Exactly solvable pieces for the SU(3) Heisenberg model on the pendant-spin tungsten carbide net, J = (1, 1)

SU(3) spins, each with three colours, sit on the infinite tungsten carbide net with one extra site hanging from every site. Its 3D cell has four sites (A1, A2, B1, B2), and A2(−1,0,0) is A2 shifted by (−1,0,0) cells. Each cell's eight bonds form two symmetry classes:
class 1, J₁ = 1: A1–A2, A1–A2(−1,0,0), A1–A2(0,1,0), A1–A2(0,0,1), A1–A2(−1,0,1), A1–A2(0,1,1) (making a connected net)
class 2, J₂ = 1: A1–B1, A2–B2 (to the pendant sites, making dimers)
H = Σ J Pᵢⱼ counts each bond once, and Pᵢⱼ swaps two sites' colours. Bound the ground-state energy per site, e.

Let pₖ be the mean of ⟨P⟩ over class k. The classes have 3/2 and 1/2 bonds per site, so e = (3/2)p₁ + (1/2)p₂. An operator inequality on a small piece, averaged over its symmetry copies, constrains p₁ and p₂ in any state. Minimizing e under such constraints gives a lower bound. A piece's sites are numbered as listed. The sum C of all swaps within a set equals Σ (column − row) over the boxes of its Young diagram, which has at most three rows, and subsets' diagrams combine by the Littlewood–Richardson rule. Diagrams are given by row lengths, in the order of the C terms.

Single bonds allow −1 ≤ p₁, p₂ ≤ 1, so e ≥ −2, with the optimum p = (−1, −1).

Stars.
(a) On the seven-arm star {A1, A2, B1, A2(−1,0,0), A2(0,1,0), A2(0,0,1), A2(−1,0,1), A2(0,1,1)}, P₁₂+P₁₃+P₁₄+P₁₅+P₁₆+P₁₇+P₁₈ = C(1…8) − C(2…8) has minimum −2, at [4,3,1] [4,3] (C = 4, 6), [5,2,1] [5,2] (C = 7, 9) and [6,1,1] [6,1] (C = 12, 14), and next −1. Its bonds 1–2, 1–4, 1–5, 1–6, 1–7, 1–8 (class 1) and 1–3 (class 2) give 6p₁ + p₂ ≥ −2, which the last optimum's −7 violates.
By p₂ ≥ −1 and (a), e = (1/4)p₂ + (1/4)(6p₁ + p₂) ≥ −1/4 − 1/2 = −3/4, now at p = (−1/6, −1).

Complete multipartite pieces.
(b) On the square {A1, A1(1,0,0), A2, A2(0,0,1)} (opposite corners first), P₁₃+P₁₄+P₂₃+P₂₄ = C(1…4) − C(3,4) − C(1,2) has minimum −2, at [2,1,1] [2] [1,1] (C = −2, 1, −1) and [2,2] [2] [2] (C = 0, 1, 1), up to swapping like groups of sites, and next 0, for example at [2,1,1] [1,1] [1,1] (C = −2, −1, −1). Its four bonds of class 1 give 4p₁ ≥ −2, which the last optimum's −2/3 satisfies.
They gain nothing, as p = (−1/6, −1) still satisfies the one inequality kept for these pieces.

Trial states give upper bounds.
A group of n sites, antisymmetrized in n colours, has P = −1 inside. Between groups of n and m sites with s colours in common, ⟨P⟩ = s/(nm).
Colour {A1, B1} with 1,2 and {A2, B2} with 1,3, and repeat in every cell. Then p₁ = 1/4 and p₂ = −1, so e ≤ −1/8 = −0.125.
Random colours have e = 2/3, and the trial state gains 19/24 on that.

Each row keeps the pieces above it, except in the last column. Gaps run from the exact fractions above to the −1/8 of the trial state, relative to that gain.
pieces added | inequalities kept for these pieces (the strongest for each left side) | e ≥ | gap | e ≥ from these and single bonds
single bonds | 4 | −2.0000 | 237% | −2.0000
stars | 5 | −0.7500 | 79% | −0.7500
complete multipartite pieces | 1 | −0.7500 | 79% | −1.2500
The last column also rests on:
  for complete multipartite pieces, e = (1/2)p₂ + (3/8)(4p₁) ≥ −1/2 − 3/4 = −5/4
Of the inequalities kept in all rows together, four aren't printed above, as no bound in the table needs them.

So −0.7500 ≤ e ≤ −0.1250. The trial state leaves slack 0 in p₂ ≥ −1 and 5/2 in (a). Multiplied by 1/4 and 1/4, that is 0% and 100% of the gap of 5/8. With e ≤ −1/8, the inequalities above force −0.500 ≤ p₁ ≤ 0.250.

With unweighted pieces alone, the bound depends on the number of colours as follows:
colours | inequalities that decide | e ≥
2 | 3p₁ + p₂ ≥ −1 (four-arm star) | −1/2
3 | p₂ ≥ −1 (bond); 6p₁ + p₂ ≥ −2 (seven-arm star) | −3/4
4 | p₂ ≥ −1 (bond); 6p₁ + p₂ ≥ −3 (seven-arm star) | −1
5 | p₂ ≥ −1 (bond); 6p₁ + p₂ ≥ −4 (seven-arm star) | −5/4
6 | p₂ ≥ −1 (bond); 6p₁ + p₂ ≥ −5 (seven-arm star) | −3/2
8 | p₁ ≥ −1 (bond); p₂ ≥ −1 (bond) | −2